Bose–Hubbard model on the square lattice at filling 3

Each site of the infinite square lattice holds any number of bosons, n = b†b. A site has 4 neighbours.
H = −Σ_⟨ij⟩ K_ij + Σ u_i, with K_ij = b_i†b_j + h.c. and u = 20n(n − 1).
Bound e, the lowest energy per site at mean density ⟨n⟩ = 3.

Bounds and percentage ranges are rounded outwards (lower ends down, upper ends up). Gaps and other percentages come from the printed numbers.

Anderson's bound writes H as a sum of overlapping cluster Hamiltonians h, each at least its lowest level. A chemical potential handles the density: replacing u by v = u − 90n shifts e by −270. Each h conserves N = Σ n, so small N can be diagonalized (levels at or near the minimum are rounded down, to certified floors). For the tail of large N, h is bounded by a sum of one-site floors, since ±K_ij ≤ n_i + n_j.
A bond has h = −K₁₂ + ¼(v₁ + v₂). On |3, 3⟩, |4, 2⟩, |5, 1⟩, |6, 0⟩ (symmetrized) it is [−75, −2√6, 0, 0; −2√6, −65, −√10, 0; 0, −√10, −35, −√6; 0, 0, −√6, 15]. For N = 0…6 the lowest levels are 0, −23.5, −45.385, −59.636, −71.091, −75.844, −77.0346. For whole n the floor is 5n² − 28.5n ≥ 5n − 55.5 on each end, so h ≥ 5N − 111, which is at least −76 from N = 7 on. So e ≥ 270 + 2 × (−77.0346) ≥ 115.930.

For the star of bonds around a site, let h be 0.69u − 67.6n at the centre, plus the mean of 0.31u − 29.2n − 2K over its 4 neighbours. For N = 0…19 the lowest levels are 0, −67.617, −107.661, −120.542, −128.38, −135.937, −143.221, −150.178, −155.125, −159.648, −163.779, −167.447, −169.481, −170.978, −171.993, −172.448, −171.563, −170.046, −167.975, −165.273. For whole n the floor is 13.8n² − 83.4n ≥ 4.6n − 139.8 on the centre and 1.55n² − 9.35n ≥ 4.6n − 31 on each of 4 tips, so h ≥ 4.6N − 263.8, which is at least −171.8 from N = 20 on. The stars add up to H with u replaced by u − 96.8n, so e ≥ 290.4 − 172.448 ≥ 117.952.

Trial states bound e from above. The best Gutzwiller product of one-site states that was found has probabilities P(0), P(1), … ≈ <0.001, <0.001, 0.081, 0.838, 0.080, 0.001, <0.001, … with |⟨b⟩| = 1.00. From its unrounded amplitudes, on-site energy 123.322 and hopping −3.966 give e ≤ 119.356. Products of clusters of 2 sites, holding 1/4 of the bonds, give 119.224. Those of 4 sites, holding 1/2 of the bonds, give 119.073. A pair gas starts from n = 3 everywhere, with energy 120. Exciting a bond to (|4, 2⟩ + |2, 4⟩)/√2 costs Δ = 40, with matrix element τ = 2√6. Let ψ be the square root of a distribution that excites disjoint bonds with weight y² each, y = 0.11. As ψ ≥ 0 and no off-diagonal element of H is positive, other hops can be dropped, and a bond that is excited with probability w adds at most w(Δ − 2τ/y). The monomer–dimer recursion gives w ≥ 0.0111678. With 2 bonds per site that adds at most −1.09606, so e ≤ 118.904.

In the table, a cluster's bonds first have equal weights within a class, each with its share of its ends. Then each u, n and bond gets its own weight. The chemical potential is optimized for every entry. Sectors up to the listed N are certified one by one, on symmetric states, which hold the lowest level by Perron–Frobenius. Gaps from the reweighted bounds to 118.904 are relative to T = 1.99, the size of the retained hopping energy in the pair gas.
clusters | sites | N ≤ | states in the largest sector | e ≥ (equal) | e ≥ (reweighted) | gap | seconds
bonds | 2 | 24 | 13 | 115.930 | 115.930 | 149% | 0.05
4-rings | 4 | 16 | 145 | 117.412 | 117.412 | 75% | 0.08
stars | 5 | 19 | 609 | 117.797 | 117.952 | 48% | 0.6
two 4-rings on one bond | 6 | 23 | 24752 | 117.783 | 117.939 | 48% | 11

Once averaged over the lattice's symmetries, a state has the same ⟨n⟩, ⟨u⟩ and ⟨K⟩ throughout each class, and reweighting exploits that. The optimum of the equally weighted stars has these uncertified averages:
part | averages | its best share of the class's u or K
α: 1 site of degree 4 | ⟨n⟩ = 3.00, ⟨u⟩ = 123.34 | 0.69
β: 4 sites of degree 1 | ⟨n⟩ = 3.00, ⟨u⟩ = 121.86 | 0.31
4 bonds α–β | ⟨K⟩ = 2.40 | 1.00
After reweighting, ⟨u⟩ = 122.79 on sites and ⟨K⟩ = 2.42 on bonds. Leaving the weights of n or of u unoptimized gives 117.822 or 117.797. With all weights free, also making equivalent sites agree on every P(n) up to n = 6 adds nothing visible. At the reweighted optimum (117.952) the 5-site cluster has N = 15. Thus 117.952 ≤ e ≤ 118.904, and the Gutzwiller bound is too high by 22% to 71% of T.

With the hopping scaled by s, using reweighted stars:
s | e ≥ | Gutzwiller e ≤ | its largest |⟨b⟩|
1/4 | 119.913 | 120.000 | 0
1/2 | 119.601 | 120.000 | 0
3/4 | 118.969 | 119.990 | 0.41
5/4 | 116.569 | 118.138 | 1.19
3/2 | 114.901 | 116.599 | 1.29
2 | 111.015 | 112.969 | 1.39
As e is concave in s, the true hopping energy at s = 1 is at least (111.015 − 118.904)/1 = −7.889 and at most (118.904 − 119.601)/0.5 = −1.394.